Vibrational levels v = 0 to 9 of ²⁰⁶Pb⁸⁰Se

The ¹Σ⁺ state of ²⁰⁶Pb⁸⁰Se, not rotating, is modelled in cm⁻¹ on the whole line by

H = −0.4948 d²/dx² + V, V = 40290y² − 900y³ − 500y⁴ − 800y⁵ + 4800y⁶, y = 1 − e⁻ˣ < 1.

Here x = 1.3(r − 2.429) for a bond length r in Å, and the reduced mass 57.577 u gives the kinetic coefficient K = 0.4948. V was fitted to CCSD(T)/def2-TZVPP energies from 2.20 to 2.75 Å (rms error 0.4 cm⁻¹ about its unrounded minimum) and made to keep a single well outside that range; the rounded numbers define H.

Enclose the eigenvalues E₀ < … < E₉. Could a single Morse curve have these 10 levels? All claims are about this model, not about experiment.

Bounds, including derived ones and any figure marked "at least", are rounded outwards (lower ones down, upper ones up). Unless stated otherwise, widths and differences come from the printed numbers.

A lower bound on E₉ from a trial function needs one on E₁₀ first. The Morse curve M = 39980(y − 0.0004)² − 1 lies under V, since V − M ≈ 0.9936 + 31.98y + 310y² − 900y³ − 500y⁴ − 800y⁵ + 4800y⁶ is never negative for y ≤ 1 (Sturm's theorem). Its levels, 281.1852(v + ½) − 0.4948(v + ½)² − 1, are lower bounds by the min–max principle: E₀ ≥ 139.4, E₁ ≥ 419.6, E₂ ≥ 698.8, E₃ ≥ 977.0, E₄ ≥ 1254.3, E₅ ≥ 1530.5, E₆ ≥ 1805.7, E₇ ≥ 2080.0, E₈ ≥ 2353.3, E₉ ≥ 2625.6 and E₁₀ ≥ 2896.8.

As trial functions take φ_v = exp(−(284.57 − v)x − 285.2e⁻ˣ) L_v^(569.14 − 2v)(570.4e⁻ˣ), with L a Laguerre polynomial. They are the eigenfunctions of a Morse curve close to 40247(y − 0.000456)², and their mean energies ε and variances σ² are rational. Kato's inequalities, ε − σ²/(β − ε) ≤ E_v ≤ ε + σ²/(ε − α) for E_(v−1) ≤ α < ε < β ≤ E_(v+1), pass each level's best bound so far to its neighbour. Going down, the first step is 2636.04099 − 12.005/(2896.8 − 2636.04099) for E₉. Going up from E₀ ≤ 141.0687, the first step is 422.41159 + 4.5174/281.34289 for E₁.

v | ε | σ² | lower | upper
0 | 141.06869 | 1.825 | 141.0622 | 141.0687
1 | 422.41159 | 4.5174 | 422.3954 | 422.4277
2 | 702.71730 | 5.5508 | 702.6974 | 702.7371
3 | 981.98854 | 5.4492 | 981.9689 | 982.0081
4 | 1260.22800 | 4.7528 | 1260.2108 | 1260.2451
5 | 1537.43835 | 4.0147 | 1537.4238 | 1537.4529
6 | 1813.62223 | 3.7981 | 1813.6084 | 1813.6360
7 | 2088.78225 | 4.6736 | 2088.7651 | 2088.7993
8 | 2362.92098 | 7.2165 | 2362.8945 | 2362.9474
9 | 2636.04099 | 12.005 | 2635.9949 | 2636.0850

Lehmann's method uses all functions at once: if (H − λ)(H − 2896.8) is negative on a j-dimensional space, at least j levels lie between λ and 2896.8, and as at most 10 lie below that, E_(10−j) > λ. Take exp(−(275.57 + k)x − 285.2e⁻ˣ) for k = 0, …, N − 1, which span φ₀ to φ₉ at N = 10. With Ritz values from above, the widths for some of the levels, in parts per million of the fundamental (281.3 cm⁻¹), are as follows. The first row is the table above, and the others are taken before rounding. Only the first row's time includes optimizing the exponents.

functions | E₀ | E₁ | E₄ | E₇ | E₈ | E₉ | time
one each | 23 | 110 | 120 | 120 | 190 | 320 | 1.1 s
N = 10 | <0.001 | <0.001 | 0.0019 | 15 | 32 | 120 | 10 ms
N = 14 | <0.001 | <0.001 | <0.001 | <0.001 | 0.0061 | 0.18 | 20 ms
N = 18 | <0.001 | <0.001 | <0.001 | <0.001 | <0.001 | <0.001 | 20 ms

For v = 3, 4 and 5, ε is provably below E_v (by up to 0.0016), so the mean alone would have been a false upper bound. The best of these enclosures for ²⁰⁶Pb⁸⁰Se, rounded outwards, are:

v | E_v | E_v − 2E_(v−1) + E_(v−2)
0 | [141.06227, 141.06228] | –
1 | [422.40854, 422.40855] | –
2 | [702.71673, 702.71674] | [−1.03810, −1.03806]
3 | [981.98954, 981.98955] | [−1.03540, −1.03536]
4 | [1260.22959, 1260.22960] | [−1.03278, −1.03274]
5 | [1537.43954, 1537.43955] | [−1.03012, −1.03008]
6 | [1813.62197, 1813.62198] | [−1.02754, −1.02750]
7 | [2088.77949, 2088.77950] | [−1.02493, −1.02489]
8 | [2362.91464, 2362.91465] | [−1.02239, −1.02235]
9 | [2636.02998, 2636.02999] | [−1.01983, −1.01979]

A Morse spectrum has equal second differences, so these levels are not one. Extrapolating it from the lowest three gives 36E₂ − 63E₁ + 28E₀ for v = 9. That lies in [2635.8071, 2635.8085], and is too low by at least 0.22 cm⁻¹.

Gaps and ratios use the printed bounds unless stated. Intermediate decimals and uncertified values are each rounded from full precision.